Entropy of multiple bonds with restricted valence on the square lattice

Each edge of the infinite square lattice has a bond order from 0 to 2, and the four orders at a vertex must sum to 0, 1, 2, 3 or 4. All such assignments have weight 1. Bound κ = lim Z^(1/N), where Z sums these weights on a rectangle of N vertices, with the outgoing edges free. The entropy per vertex is ln κ.

Bounds are rounded outwards (lower ones down, upper ones up). Gaps and percentages come from the printed numbers.

Let λₙ and μₙ be the growth factors of Z per row on an open strip and on a cylinder, with rows of n vertices. Building Z column by column instead uses a matrix S that is symmetric, because the weights are mirror symmetric. Rayleigh's principle for S, with half of a strip as trial vector, gives κ^(n−m) ≥ λₙ/λₘ for even m < n, and tr Sⁿ gives κⁿ ≤ μₙ for even n (Calkin–Wilf).

Each growth factor is the top eigenvalue of a transfer matrix T, in which a row stands for the n edges that lead to the next. Rows equivalent under spatial symmetry form one class. Entry (i, j) sums the weights of all rows of class j that can follow one of class i. Rows that are forbidden, or that nothing can follow, are left out.

With no vertices a row is one free edge, so λ₀ = 3.
Strip of 1, on 0, 1, 2: T = [9 8 6; 8 6 3; 6 3 1] has the characteristic factor x³ − 16x² − 40x + 19, so λ₁ ≈ 18.147.
Strip of 2, on 00, 01, 02, 11, 12, 22: T = [27 48 36 22 34 14; 24 40 26 17 23 8; 18 26 17 9 11 3; 22 34 18 14 16 5; 17 23 11 8 8 2; 14 16 6 5 4 1] maps (40, 32, 20, 26, 17, 12) to (4654, 3689, 2349, 3024, 2004, 1402), so 3689/32 ≤ λ₂ ≤ 2004/17. Numerically, λ₂ ≈ 116.29.
Cylinder of 2, joined both ways round, on 00, 01, 02, 11, 12, 22: T = [9 16 12 8 12 6; 8 14 9 6 9 3; 6 9 7 3 4 1; 8 12 6 6 6 3; 6 9 4 3 4 1; 6 6 2 3 2 1] maps (27, 22, 14, 19, 13, 10) to (1131, 911, 577, 786, 535, 415), so 535/13 ≤ μ₂ ≤ 1131/27. Numerically, μ₂ ≈ 41.473.
Strip of 3, on 000, 001, 002, 010, 011, 012, 020, 021, 022, 101, 102, 111, 112, 121, 122, 202, 212, 222: T = [81 144 108 72 132 102 54 102 84 64 96 60 92 48 78 36 35 31; 72 118 75 66 111 73 51 90 63 48 60 46 59 39 53 18 18 17; 54 75 45 51 73 44 42 63 40 24 26 24 26 22 25 6 6 6; 72 132 102 54 102 84 27 54 48 60 92 48 78 27 48 35 31 21; 66 111 73 51 90 63 27 51 39 46 59 39 53 24 36 18 17 13; 51 73 44 42 63 40 24 39 27 24 26 22 25 15 19 6 6 5; 54 102 84 27 54 48 9 18 18 48 78 27 48 9 18 31 21 9; 51 90 63 27 51 39 9 18 15 39 53 24 36 9 15 17 13 6; 42 63 40 24 39 27 9 15 12 22 25 15 19 6 9 6 5 3; 64 96 48 60 92 48 48 78 44 36 36 35 36 31 34 9 9 9; 48 60 26 46 59 26 39 53 25 18 15 18 15 17 15 3 3 3; 60 92 48 48 78 44 27 48 30 35 36 31 34 21 26 9 9 8; 46 59 26 39 53 25 24 36 19 18 15 17 15 13 13 3 3 3; 48 78 44 27 48 30 9 18 12 31 34 21 26 9 12 9 8 4; 39 53 25 24 36 19 9 15 9 17 15 13 13 6 7 3 3 2; 36 36 12 35 36 12 31 34 12 9 6 9 6 9 6 1 1 1; 35 36 12 31 34 12 21 26 10 9 6 9 6 8 6 1 1 1; 31 34 12 21 26 10 9 12 6 9 6 8 6 4 4 1 1 1] maps (45, 36, 23, 36, 30, 20, 24, 20, 14, 28, 18, 24, 16, 17, 12, 11, 10, 8) to (33595, 26570, 16879, 27056, 22101, 14588, 17570, 14948, 10416, 20916, 13212, 17930, 11734, 12644, 8735, 8290, 7596, 5964), so 8735/12 ≤ λ₃ ≤ 7596/10. Numerically, λ₃ ≈ 740.68.
Cylinder of 3, on 000, 001, 002, 011, 012, 022, 111, 112, 122, 222: T = [27 72 54 66 102 42 20 48 39 11; 24 62 43 54 78 29 16 35 27 7; 18 43 31 34 48 17 9 19 13 3; 22 54 34 46 60 21 13 27 19 5; 17 39 24 30 38 12 8 15 10 2; 14 29 17 21 24 7 5 9 5 1; 20 48 27 39 48 15 11 21 15 4; 16 35 19 27 30 9 7 13 8 2; 13 27 13 19 20 5 5 8 5 1; 11 21 9 15 12 3 4 6 3 1] maps (29, 23, 15, 19, 13, 9, 16, 11, 8, 6) to (7433, 5967, 3874, 4920, 3307, 2327, 4140, 2869, 2073, 1565), so 3307/13 ≤ μ₃ ≤ 1565/6. Numerically, μ₃ ≈ 258.02.

Each eigenvalue lies between a Rayleigh quotient and the largest ratio (Tv)ᵢ/vᵢ of a positive vector (Collatz–Wielandt), and what follows uses those enclosures unrounded, or the exact values. The table takes the best m, and gives the least gap so far in ln κ over the entropy, Δ ≈ 1.85 per vertex.
n | m | κ ≥ | κ ≤ | gap/Δ | time
1 | 0 | 6.0488 | – | – | <0.01 s
2 | 0 | 6.2260 | 6.4400 | 1.8% | <0.01 s
3 | 2 | 6.3692 | – | 0.60% | <0.01 s
4 | 2 | 6.3712 | 6.3738 | 0.022% | <0.01 s
5 | 4 | 6.37291 | – | 0.0075% | <0.01 s
6 | 4 | 6.372938 | 6.372972 | 0.00029% | 0.02 s
7 | 6 | 6.372956 | – | 0.00014% | 0.02 s
8 | 6 | 6.37295699 | 6.37295752 | 4.5×10⁻⁶% | 0.1 s
9 | 8 | 6.37295720 | – | 2.7×10⁻⁶% | 0.1 s
10 | 8 | 6.3729572046 | 6.3729572146 | 8.5×10⁻⁸% | 2 s

Parity matters here: λ₂/λ₁ = 6.408 exceeds κ and μ₃^(1/3) = 6.3663 is below κ. In ln κ, the row n = 4 lies 0.015% of Δ below the best lower bound and 0.0071% above the best upper one, whereas the naive λ₄^(1/4) = 8.289 lies 14% above the upper.

Altogether 1.8520636011 ≤ ln κ ≤ 1.8520636028. Averaging each vertex weight independently, like Pauling, gives κ ≈ 9 × 50/81 = 5.5556, whose logarithm lies 7.4% of Δ below the lower bound.